Bosons with frustrated hopping on the Cairo pentagonal lattice at filling 1/3

Each site of the infinite Cairo pentagonal lattice holds any number of bosons, n = b†b. An A site (1/3 of all) has 4 AB bonds, and a B site has 2 AB bonds and 1 BB bond.
H = Σ_AB K_ij + Σ_BB K_ij + Σ u_i, with K_ij = b_i†b_j + h.c. and u = 2n(n − 1).
Bound e, the lowest energy per site at mean density ⟨n⟩ = 1/3.

Bounds and percentage ranges are rounded outwards (lower ends down, upper ends up). Gaps and other percentages come from the printed numbers.

Anderson's bound writes H as a sum of overlapping cluster Hamiltonians h, each at least its lowest level. A chemical potential handles the density: replacing u by v = u + 3.4n shifts e by 17/15. Each h conserves N = Σ n, so small N can be diagonalized (levels at or near the minimum are rounded down, to certified floors). For the tail of large N, h is bounded by a sum of one-site floors, since ±K_ij ≤ n_i + n_j.
An AB bond, from A to B, has h = K₁₂ + ¼v₁ + (1/3)v₂. On |0, 2⟩, |1, 1⟩, |2, 0⟩ it is [3.6, √2, 0; √2, 119/60, √2; 0, √2, 2.7]. For N = 0…2 the lowest levels are 0, −0.0184, 0.456. For whole n the floor is 0.5n² − 0.65n ≥ 0.2n − 0.35 on A and (2/3)n² − (8/15)n ≥ 0.2n − 1/15 on B, so h ≥ 0.2N − 5/12, which is at least −0.0167 from N = 2 on.
A BB bond has h = K₁₂ + (1/3)(v₁ + v₂). On |0, 2⟩, |1, 1⟩, |2, 0⟩ it is [3.6, √2, 0; √2, 34/15, √2; 0, √2, 3.6]. For N = 0…2 the lowest levels are 0, 0.133, 0.825. For whole n the floor is (2/3)n² − (8/15)n ≥ 0 on each end, so h ≥ 0 for all N.
So e ≥ −17/15 + 4/3 × (−0.0184) + 1/3 × 0 ≥ −1.158.

For the star of bonds around an A site, let h be 0.86u + 2.31n at the centre, plus the mean of 1.38u + 3.02n + 3.32K over its 4 AB neighbours. For N = 0…5 the lowest levels are 0, −0.301, −0.304, −0.055, 0.45, 1.244. For whole n the floor is 1.72n² − 2.73n ≥ 1.26n − 2.27 on the centre and 0.69n² − 0.765n ≥ 1.26n − 1.335 on each of 4 tips, so h ≥ 1.26N − 7.61, which is at least −0.05 from N = 6 on.
For the star of bonds around a B site, let h be 0.23u + 0.79n at the centre, plus the mean of 0.07u + 0.215n + 0.34K over its 2 AB neighbours, plus 0.08u + 0.44n + 0.5K for its BB neighbour. For N = 0…6 the lowest levels are 0, −0.0588, −0.057, −0.004, 0.103, 0.264, 0.479. For whole n the floor is 0.46n² − 0.51n ≥ 0.15n − 0.2 on the centre, 0.07n² − 0.1325n ≥ 0.15n − 0.285 on each of 2 tips and 0.16n² − 0.22n ≥ 0.15n − 0.21 on one tip, so h ≥ 0.15N − 0.98, which is at least 0.07 from N = 7 on.
The stars add up to H with u replaced by u + 2.74n, so e ≥ −137/150 + 1/3 × (−0.304) + 2/3 × (−0.0588) ≥ −1.054.

Trial states bound e from above. The best Gutzwiller product of one-site states that was found has probabilities P(0), P(1), … ≈ 0.660, 0.317, 0.023, <0.001, … with |⟨b⟩| = 0.58 on A, and 0.699, 0.284, 0.017, <0.001, … with |⟨b⟩| = 0.55 on B; its phases are optimized over a 12-site cell. From its unrounded amplitudes, on-site energy 0.079 and hopping −0.8 give e ≤ −0.721. Products of clusters of 2 sites, holding 1/4 of the AB bonds and 1/2 of the BB bonds, give −0.725. Those of 4 sites, holding 3/8 of the AB bonds and 3/4 of the BB bonds, give −0.729.

In the table, a cluster's bonds first have equal weights within a class, each with its share of its ends. Then each u, n and bond gets its own weight. The chemical potential is optimized for every entry. Sectors up to the listed N (lower for a row's smaller clusters) are certified one by one. A double star is a bond and every bond that touches it. An asterisk means that the tail's floor is reached, so a higher N could do better. Gaps from the reweighted bounds to −0.729 are relative to T = 0.799, the size of the hopping energy in the cluster product.
clusters | sites | N ≤ | states in the largest sector | e ≥ (equal) | e ≥ (reweighted) | gap | seconds
bonds | 2, 2 | 24 | 25 | −1.155 | −1.125 | 50% | 0.4
pairs of adjacent bonds of one class + BB bonds | 3, 3, 2 | 4 | 15 | −1.120 | −1.112 | 48% | 0.2
stars | 5, 4 | 7 | 330 | −1.064 | −1.053 | 41% | 0.8
pentagons | 5 | 7 | 330 | −0.862 | −0.850 | 15% | 0.6
double stars | 7, 6 | 8 | 3003 | −1.047* | −1.036* | 38% | 15

Once averaged over the lattice's symmetries, a state has the same ⟨n⟩, ⟨u⟩ and ⟨K⟩ throughout each class, and reweighting exploits that. The optimum of the equally weighted pentagons has these uncertified averages:
part | averages | its best share of the class's u or K
α: 2 A sites of degree 2 | ⟨n⟩ = 0.51, ⟨u⟩ = 0.026 | 1.00
β: 2 B sites of degree 2 | ⟨n⟩ = 0.19, ⟨u⟩ = 0.019 | 0.62
γ: 1 B site of degree 2 | ⟨n⟩ = 0.36, ⟨u⟩ = 0.087 | 0.38
2 AB bonds α–β | ⟨K⟩ = −0.57 | 0.42
2 AB bonds α–γ | ⟨K⟩ = −0.73 | 0.58
1 BB bond β–β | ⟨K⟩ = −0.11 | 1.00
After reweighting, ⟨u⟩ = 0.029 on A sites, ⟨u⟩ = 0.043 on B sites, ⟨K⟩ = −0.58 on AB bonds and ⟨K⟩ = −0.33 on BB bonds. Leaving the weights of n, of u or of the bonds unoptimized gives −0.858, −0.850 or −0.857. With all weights free, also making equivalent sites agree on every P(n) up to n = 4 adds nothing visible. At the reweighted optimum (−0.850) the 5-site cluster has N = 1 and 2 with weights 0.27 and 0.73. Thus −0.850 ≤ e ≤ −0.729, and the Gutzwiller bound is too high by 1.0% to 17% of T.

With the hopping scaled by s, using reweighted pentagons:
s | e ≥ | Gutzwiller e ≤ | its largest |⟨b⟩|
1/4 | −0.201 | −0.155 | 0.53
1/2 | −0.412 | −0.333 | 0.56
3/4 | −0.629 | −0.523 | 0.57
5/4 | −1.073 | −0.923 | 0.59
3/2 | −1.297 | −1.127 | 0.59
2 | −1.748 | −1.541 | 0.60
As e is concave in s, the true hopping energy at s = 1 is at least (−1.748 + 0.729)/1 = −1.019 and at most (−0.729 + 0.201)/0.75 = −0.704.